The order of the low levels of HeH₃³⁺ (regular tetrahedron, R = 1 bohr)

Two electrons move in the continuum around fixed nuclei: He, H(1), H(2) and H(3) form a regular tetrahedron of edge R, where R = 1. In atomic units Ĥ = h₁ + h₂ + 1/r₁₂, with h = −∇²/2 − 2/r_He − 1/r_H(1) − 1/r_H(2) − 1/r_H(3). Energies omit the nuclear repulsion, 3·1/1 + 3·2/1 = 9. The point group is C3v, with He at (0, 0, 0.49), H(1) at (0.58, 0, −0.33), H(2) at (−0.29, 0.50, −0.33) and H(3) at (−0.29, −0.50, −0.33). Levels are numbered 1¹A₁, 2¹A₁, … in each sector. How much of their order can be proved?

Bounds are rounded outwards (lower ones down, upper ones up). Gaps come from the printed numbers.

The states of h below −0.58 are counted by the eigenvalues above 1 of its Birman–Schwinger kernel. Expanding that in 2024 Sturmians, with a bound on the rest, shows that eigenvalue number 31 is at most 0.941, so there are only 30: 11×a₁ + 9×e + a₂. Gaussian orbitals |i⟩ approximate those, and 3×a₁ + 3×e more allow for correlation. Bounds on their residuals prove h ≥ Σ eᵢ|i⟩⟨i| − 0.58(1 − P), where P projects on all 39. These are the main ones used below, with their radius about the centre of charge, their mean inverse distance from each kind of centre (which shows where they sit) and their e:

orbital | √⟨r²⟩ | ⟨1/r_He⟩ | ⟨1/r_H(1)⟩ | e
1a₁ | 0.776 | 1.91 | 1.22 | −5.242
2a₁ | 1.16 | 1.33 | 1.04 | −3.092
1e | 1.31 | 0.88 | 0.98 | −2.690
3a₁ | 2.04 | 0.72 | 0.60 | −1.951
4a₁ | 2.3 | 0.59 | 0.57 | −1.437
2e | 2.2 | 0.57 | 0.56 | −1.408
3e | 2.3 | 0.51 | 0.53 | −1.355
5a₁ | 2.7 | 0.53 | 0.47 | −1.324
4e | 3.0 | 0.44 | 0.46 | −1.242
6a₁ | 4.0 | 0.38 | 0.34 | −1.006

Without repulsion a configuration has its bare energy, the sum of its e. A state with an electron outside P is only known to lie above −5.242 − 0.58 = −5.822, a ceiling on every bound from these orbitals. Bazley's projection restores part of the repulsion: by Cauchy–Schwarz, 1/r₁₂ is at least the operator that is (Q r₁₂ Q)⁻¹ on a set Q of configurations and 0 elsewhere, so that replacement lowers every level. Here Q holds all 1521 products, and the true Ĥ in the same space gives upper bounds (40 s). Each gap is relative to the level's distance below the one-electron ion at −5.241.

level | leading configuration (uncertified) | its bare energy | lower | upper | gap
1¹A₁ | (1a₁)² 97% | −5.242 − 5.242 = −10.484 | −9.307 | −9.240 | 1.7%
1³A₁ | 1a₁ 2a₁ 99% | −5.242 − 3.092 = −8.334 | −7.579 | −7.563 | 0.69%
2¹A₁ | 1a₁ 2a₁ 93% | −5.242 − 3.092 = −8.334 | −7.290 | −7.218 | 3.6%
1³E | 1a₁ 1e 98% | −5.242 − 2.690 = −7.932 | −7.215 | −7.201 | 0.71%
1¹E | 1a₁ 1e 94% | −5.242 − 2.690 = −7.932 | −7.056 | −7.012 | 2.5%
2³A₁ | 1a₁ 3a₁ 97% | −5.242 − 1.951 = −7.193 | −6.658 | −6.649 | 0.64%
3¹A₁ | 1a₁ 3a₁ 92% | −5.242 − 1.951 = −7.193 | −6.588 | −6.560 | 2.1%
3³A₁ | 1a₁ 4a₁ 80% | −5.242 − 1.437 = −6.679 | −6.221 | −6.205 | 1.7%
4¹A₁ | 1a₁ 4a₁ 87% | −5.242 − 1.437 = −6.679 | −6.193 | −6.164 | 3.1%
2³E | 1a₁ 2e 91% | −5.242 − 1.408 = −6.650 | −6.166 | −6.148 | 2.0%
2¹E | 1a₁ 2e 90% | −5.242 − 1.408 = −6.650 | −6.162 | −6.141 | 2.3%
3³E | 1a₁ 3e 89% | −5.242 − 1.355 = −6.597 | −6.140 | −6.124 | 1.8%
4³A₁ | 1a₁ 5a₁ 80% | −5.242 − 1.324 = −6.566 | −6.136 | −6.122 | 1.6%
3¹E | 1a₁ 3e 91% | −5.242 − 1.355 = −6.597 | −6.135 | −6.117 | 2.1%
5¹A₁ | 1a₁ 5a₁ 87% | −5.242 − 1.324 = −6.566 | −6.122 | −6.100 | 2.6%
4³E | 1a₁ 4e 88% | −5.242 − 1.242 = −6.484 | −6.100 | −6.089 | 1.3%
4¹E | 1a₁ 4e 84% | −5.242 − 1.242 = −6.484 | −6.074 | −6.053 | 2.6%
5³A₁ | 1a₁ 6a₁ 89% | −5.242 − 1.006 = −6.248 | −5.942 | −5.933 | 1.3%

The same calculation puts every other level at −5.922 or above, so exactly 5·1 + 4·2 + 5·3 + 4·6 = 52 states lie lower, counting each level's spin and spatial degeneracy. The proved order is 1¹A₁ < 1³A₁ < 2¹A₁ < 1³E < 1¹E < 2³A₁ < 3¹A₁ < 3³A₁ < {4¹A₁, 2³E, 2¹E} < {3³E, 4³A₁, 3¹E, 5¹A₁, 4³E} < 4¹E < 5³A₁, with chains of overlapping enclosures in braces. Within braces, 4¹A₁ lies below 2¹E; 3³E lies below 5¹A₁ and 4³E; 4³A₁ and 3¹E lie below 4³E.

Separate Temple–Lehmann bounds with correlated Gaussians narrow 1¹A₁ to [−9.2456800, −9.2456531], 1³A₁ to [−7.565377, −7.565195] and 1³E to [−7.203350, −7.202954].

Where one configuration makes up at least half of both a triplet and a singlet of the same symmetry, the best of these enclosures test Hund's rule. The means are those of the pure configuration in each spin:

configuration | levels | ⟨r₁₂⟩ | ⟨1/r₁₂⟩ | singlet − triplet | lower level
1a₁ 2a₁ | 1³A₁, 2¹A₁ | 1.46, 1.11 | 0.794, 1.23 | [0.275195, 0.347377] | triplet
1a₁ 1e | 1³E, 1¹E | 1.53, 1.29 | 0.758, 1.01 | [0.146954, 0.191350] | triplet
1a₁ 3a₁ | 2³A₁, 3¹A₁ | 2.03, 1.98 | 0.571, 0.699 | [0.061, 0.098] | triplet
1a₁ 4a₁ | 3³A₁, 4¹A₁ | 2.33, 2.31 | 0.519, 0.571 | [0.012, 0.057] | triplet
1a₁ 2e | 2³E, 2¹E | 2.18, 2.17 | 0.543, 0.573 | [−0.014, 0.025] | undecided
1a₁ 3e | 3³E, 3¹E | 2.30, 2.29 | 0.510, 0.531 | [−0.011, 0.023] | undecided
1a₁ 5a₁ | 4³A₁, 5¹A₁ | 2.61, 2.59 | 0.461, 0.504 | [0.000, 0.036] | undecided
1a₁ 4e | 4³E, 4¹E | 2.93, 2.91 | 0.416, 0.464 | [0.015, 0.047] | triplet